Contact forces on a line: energy bounds for AAAABBB with masses 3 : 1

Particles on a continuous line, at zero total momentum, have H = Σpᵢ²/2mᵢ − Σgᵢⱼ δ(xᵢ − xⱼ), with ħ = 1, masses m_A = 3 and m_B = 1, and couplings g_AA = 1, g_AB = 2 and g_BB = 1. Like particles are bosons. Bound the bottom E of the spectrum of AAAABBB, and test its stability.

Bounds given as decimals are rounded outwards (lower ones down, upper ones up), and decimal values of ε down. Percentages come from the printed numbers.

Pairs. If the kinetic energy is shared out as Σaᵢⱼpᵢⱼ², with pᵢⱼ conjugate to xᵢ − xⱼ, each attractive pair contributes at least −g²/4a. With μ the reduced mass, the naive a = 1/(12μ) drops the pairs' overall motion, and Hall and Post's a = (mᵢ + mⱼ)/(2μΣm) does not. Their optimized version also mixes spectators' momenta into each pᵢⱼ (particles are numbered alphabetically). Percentages are gaps to the best upper bound, relative to its size.
The attractive pairs AA, AB and BB get a = (1/18, 1/9, 1/6) and E ≥ 6 × (−9/2) + 12 × (−9) + 3 × (−3/2) = −279/2 (131%), or a = (2/15, 8/45, 2/15) and E ≥ 6 × (−15/8) + 12 × (−45/8) + 3 × (−15/8) = −675/8 (40%). With p₁₂ = (p₁ − p₂)/2, p₁₅ = (p₁ − p₅)/2 + (5/32)(p₂ + p₃ + p₄) + (3/16)(p₆ + p₇) and p₅₆ = (p₅ − p₆)/2, the shares can be a = (0.090284, 0.21547, 0.12350), rounded down, and E ≥ −78.38 (30%).

Orderings. Cut space into the orderings of the particles, and split each contact's g into shares y and y′ for the two orderings that meet there. In one ordering, give the particles numbers u that step up by y from left to right. Completing the squares |∂ᵢΨ + 2mᵢuᵢΨ|², with Σmu shifted to 0, absorbs those shares and leaves the energy ε = −2[Σmu² − (Σmu)²/Σm], so E ≥ min ε. One choice is y = g/2. Another is Barta's, 2mᵢuᵢ = −∂ᵢ ln ψ for ψ = exp(−Σκᵢⱼ|xᵢ − xⱼ|) with κ = μg, and then ε is ψ's local energy. Mirror images are counted together.
Here κ = 3/2 (AA), 3/2 (AB) and 1/2 (BB).
ordering | ε for y = g/2 | 2mu from ψ | its ε
AAAABBB | −164/5 | −9, −6, −3, 0, 5, 6, 7 | −76
AAABABB | −326/5 | −9, −6, −3, 2, 3, 6, 7 | −67
AAABBAB | −326/5 | −9, −6, −3, 2, 3, 6, 7 | −58
AAABBBA | −326/5 | −9, −6, −3, 2, 3, 4, 9 | −49
AABAABB | −982/15 | −9, −6, −1, 0, 3, 6, 7 | −64
AABABAB | −524/5 | −9, −6, −1, 0, 3, 6, 7 | −55
AABABBA | −524/5 | −9, −6, −1, 0, 3, 4, 9 | −46
AABBAAB | −1048/15 | −9, −6, −1, 0, 3, 6, 7 | −52
AABBABA | −524/5 | −9, −6, −1, 0, 3, 4, 9 | −43
AABBBAA | −76 | −9, −6, −1, 0, 1, 6, 9 | −40
ABAAABB | −802/15 | −9, −4, −3, 0, 3, 6, 7 | −67
ABAABAB | −1312/15 | −9, −4, −3, 0, 3, 6, 7 | −58
ABAABBA | −1312/15 | −9, −4, −3, 0, 3, 4, 9 | −49
ABABAAB | −1468/15 | −9, −4, −3, 0, 3, 6, 7 | −55
ABABABA | −136 | −9, −4, −3, 0, 3, 4, 9 | −46
ABBAAAB | −868/15 | −9, −4, −3, 0, 3, 6, 7 | −58
BAAAABB | −146/5 | −7, −6, −3, 0, 3, 6, 7 | −76
BAAABAB | −868/15 | −7, −6, −3, 0, 3, 6, 7 | −67
BAABAAB | −64 | −7, −6, −3, 0, 3, 6, 7 | −64
Halving is limited by ABABABA, where u = (0, 1, 2, 3, 4, 5, 6) and E ≥ −2[203 − 45²/15] = −136 (126%). Barta's choice is limited by AAAABBB, and gives E ≥ −76 (26%).

Best shares. Maximizing min ε, with y + y′ ≥ g at each contact, is a convex problem, whose solution is rounded here. The last column compares its multipliers with the orderings' probabilities in the best one-term trial state, each rounded so that they add up to 1.
ordering | y | ε | probability
AAAABBB | 0.5, 0.5, 0.5, 2.046, 0.5, 0.5 | −60.65 | 0.062 / 0.055
AAABABB | 0.5, 0.5, 1.306, −0.046, 1.932, 0.5 | −60.64 | 0.060 / 0.059
AAABBAB | 0.5, 0.5, 1.381, 0.5, 0.068, 1.853 | −60.67 | 0.048 / 0.050
AAABBBA | 0.5, 0.5, 1.45, 0.5, 0.5, 0.147 | −60.65 | 0.026 / 0.032
AABAABB | 0.5, 0.59, 0.694, 0.5, 1.993, 0.5 | −60.67 | 0.063 / 0.062
AABABAB | 0.5, 0.646, 0.619, 1.233, 0.007, 1.896 | −60.65 | 0.051 / 0.053
AABABBA | 0.5, 0.703, 0.55, 1.319, 0.5, 0.104 | −60.69 | 0.028 / 0.034
AABBAAB | 0.5, 0.706, 0.5, 0.767, 0.5, 1.956 | −60.63 | 0.048 / 0.050
AABBABA | 0.5, 0.763, 0.5, 0.681, 1.193, 0.044 | −60.60 | 0.027 / 0.032
AABBBAA | 0.5, 0.807, 0.5, 0.5, 0.807, 0.5 | −60.69 | 0.011 / 0.014
ABAAABB | −0.103, 1.41, 0.5, 0.5, 2.031, 0.5 | −60.66 | 0.074 / 0.071
ABAABAB | −0.065, 1.354, 0.5, 1.291, −0.031, 1.922 | −60.66 | 0.061 / 0.061
ABAABBA | −0.02, 1.297, 0.5, 1.377, 0.5, 0.078 | −60.65 | 0.034 / 0.039
ABABAAB | −0.029, 1.294, 0.553, 0.709, 0.5, 1.985 | −60.68 | 0.057 / 0.057
ABABABA | 0.015, 1.237, 0.623, 0.623, 1.237, 0.015 | −60.69 | 0.016 / 0.019
ABBAAAB | 0.034, 0.5, 1.447, 0.5, 0.5, 2.02 | −60.62 | 0.059 / 0.061
BAAAABB | 2.103, 0.5, 0.5, 0.5, 2.086, 0.5 | −60.66 | 0.123 / 0.111
BAAABAB | 2.065, 0.5, 0.5, 1.361, −0.086, 1.966 | −60.66 | 0.103 / 0.095
BAABAAB | 2.029, 0.5, 0.639, 0.639, 0.5, 2.029 | −60.62 | 0.049 / 0.045
So E ≥ −60.69, and with six decimals in y, E ≥ −60.65 (0.65%, 0.2 s).

Upper bounds. The state exp(−Σ c × gap between neighbours) is continuous if each rate c depends only on the two groups that the gap separates, and an ordering then has weight Π1/c, as does its mirror image.
Barta's ψ has c = 9 (A|AAABBB), 7 (B|AAAABB), 15 (AA|AABBB), 13 (AB|AAABB), 13 (BB|AAAAB), 18 (AAA|ABBB), 16 (AAB|AABB), 16 (ABB|AAAB) and 18 (BBB|AAAA), and the weighted mean of its ε gives E ≤ −59.34. Rates (10, 6.4, 16, 14, 12, 18, 17, 16, 17) give −59.93, and a sum of six such terms gives −60.26 (9.7 s).

Result. The same method bounds the fragments, whose energies are the break-up thresholds. For the whole cluster, −60.65 ≤ E ≤ −60.26. The thresholds obey E(AAAABB) ≥ −39.23, E(AAABBB) ≥ −36.98, E(AAABB) + E(AB) ≥ −24.33 and E(AAAAB) + E(BB) ≥ −21.80, and the rest are no lower than the last, so AAAABBB is stable by at least 21.